²⁹Na in the d5/2–s1/2–d3/2 shell model with a surface delta force

²⁹Na is modelled as three protons and ten neutrons outside an inert ¹⁶O core, in the finite basis of the orbits 0d5/2, 1s1/2 and 0d3/2 at ε = 0, 0.9 and 5.1 MeV. They interact only through the surface delta force −4πA δ(Ω₁₂), with all radial integrals set to 1 and A = 0.8 MeV for pairs of isospin 0 and 0.7 MeV for isospin 1. Bound the ground-state energy E, the lowest of 1,935 levels.

Bounds are rounded outwards (lower ones down, upper ones up). Gaps come from the printed numbers.

Diagonal elements of the interaction V, in MeV:
d5/2–d5/2, J = 0…5: −2.10, −1.30, −0.48, −0.73, −0.20, −1.14
d5/2–s1/2, J = 2, 3: −0.64, −1.60 (T = 0) and −0.84, 0 (T = 1)
d5/2–d3/2, J = 1…4: −2.88, −1.14, −0.59, −1.14 (T = 0) and 0, −0.24, 0, −0.80 (T = 1)
s1/2–s1/2, J = 0, 1: −0.70, −0.80
s1/2–d3/2, J = 1, 2: −1.60, −0.96 (T = 0) and 0, −0.56 (T = 1)
d3/2–d3/2, J = 0…3: −1.40, −0.96, −0.28, −0.96
Between J = 0 pairs in d5/2, s1/2, d3/2, V ≈ [−2.10, −1.21, −1.71; −1.21, −0.70, −0.99; −1.71, −0.99, −1.40].

Average over all determinants of protons (d5/2)³, neutrons (d5/2)⁶ (s1/2)² (d3/2)². Pair counts times means of the unrounded V, isospin 0 then 1, are 10.5·(−1.0286) + 25.5·(−0.4200) for d5/2–d5/2, 3·(−1.2000) + 15·(−0.3500) for d5/2–s1/2, 3·(−1.2000) + 15·(−0.3500) for d5/2–d3/2, 1·(−0.7000) for s1/2–s1/2, 4·(−0.3500) for s1/2–d3/2 and 1·(−0.4667) for d3/2–d3/2. With Σε = 12, this centroid gives E ≤ −29.77.

H is the sum over 78 pairs of V + (ε₁ + ε₂)/12, whose lowest eigenvalues, with their (J, T), are at least −4.503 (1, 0), −3.926 (0, 1), −2.636 (3, 0) and −2.384 (2, 0). So E ≥ 78·(−4.503) ≥ −351.24. By Sasaki's bound one pair state holds at most (13 − 1)/2 = 6 pairs, so filling the multiplets gives E ≥ 18·(−4.503) + 18·(−3.926) + 42·(−2.636) ≥ −262.44.

Minimizing ⟨H⟩ over two-body density matrices that obey necessary conditions gives a lower bound. Coupled to good angular momentum, the matrix has 63 entries, with ⟨T²⟩ ≥ 63/4. D, Q and G require ⟨O†O⟩ ≥ 0 for O = aa, a†a† and a†a, and T1 and T2 require ⟨O†O + OO†⟩ ≥ 0 for a†a†a† and a†a†a, in blocks labelled by the rank and isospin of O. Where a row's optimum clearly violates a block not yet imposed, one is named. The last row gives up isospin averaging, to fix exactly Z = 3 valence protons.
conditions | blocks, largest size | E ≥ | gap | violated eigenvalue | time
D | 10, 5 | −315.69 | 6129% | G(1, 0): −6.2 | 30 ms
DQ | 20, 5 | −227.86 | 4216% | G(1, 0): −4.2 | 50 ms
DG | 22, 8 | −50.36 | 349% | Q(3, 0): −0.21 | 70 ms
DQG | 32, 8 | −47.01 | 276% | T2(5/2, 1/2): −0.22 | 90 ms
+T1 | 45, 22 | −43.74 | 204% | T2(1/2, 1/2): −0.13 | 0.2 s
+T2 | 60, 66 | −40.19 | 127% | – | 0.9 s
+sharp Z | 64, 130 | −36.24 | 41% | – | 14 s
From above, Hartree–Fock (0.2 s) gives −32.69 and diagonalization (1,935 states, 0.2 s) gives −34.36. So −36.24 ≤ E ≤ −34.36 MeV, with the lower bound from the +sharp Z row, whose own certificate isn't printed. Gaps to that upper bound are shares of 4.59 MeV, the trial state's gain below the centroid.

In the trial state, the DQG certificate's squares make up its gap of 12.65 MeV (G 87%, Q 12%, D 1%). Of its 12 G blocks, these matter most. Listed, from unrounded values, are the lowest eigenvalue at the DQ optimum, the MeV lost if the block is dropped, its squares' value in the trial state, and the main transitions in its leading square.
block | eigenvalue | loss | value | transitions
(1, 0) | −4.20 | 17 | 1.08 | 70% d3/2→d5/2, 16% d3/2→d3/2, 7% s1/2→s1/2
(3, 0) | −4.16 | 7.4 | 1.37 | 28% s1/2→d5/2, 26% d5/2→d5/2, 24% d5/2→s1/2
(2, 0) | −4.16 | 4.7 | 0.61 | 54% d3/2→d5/2, 18% d3/2→s1/2, 8% s1/2→d3/2
(2, 1) | −1.09 | 3.3 | 4.98 | 27% s1/2→d5/2, 20% d3/2→s1/2, 17% d5/2→d5/2
(1, 1) | −1.13 | 1.1 | 2.93 | 48% d3/2→d5/2, 17% d5/2→d3/2, 15% d5/2→d5/2

The orbits' occupations (uncertified), and the number of pairs in the fullest J = 0 isotriplet, with I the total spin:
optimum | d5/2 | s1/2 | d3/2 | pairs | ⟨I²⟩
DQ | 6.85 | 2.15 | 4.00 | 45.24 | −533.0
DQG | 7.39 | 2.36 | 3.25 | 2.20 | 0.04
+T1 | 7.60 | 2.39 | 3.01 | 2.27 | 0.0
+T2 | 8.14 | 2.43 | 2.42 | 2.16 | 0.9
Hartree–Fock | 8.44 | 2.48 | 2.07 | 1.61 | 12.5
diagonalization | 8.45 | 2.32 | 2.23 | 2.01 | 8.8

Neighbouring nuclei, with the same H, have these two lower bounds and upper bound:
nucleus | DQG | +T2, proton number fixed exactly | E ≤
²⁷Na | −44.40 | −35.51 | −33.26
²⁸Na | −46.15 | −36.15 | −33.54
²⁹Na | −47.01 | −36.24 | −34.36
³⁰Na | −44.19 | −34.84 | −33.47
Removing a neutron from ²⁹Na changes E by −1.79 to 2.70 MeV. E(²⁸Na) + E(³⁰Na) − 2E(²⁹Na) is between −2.27 and 5.47, which leaves its sign open.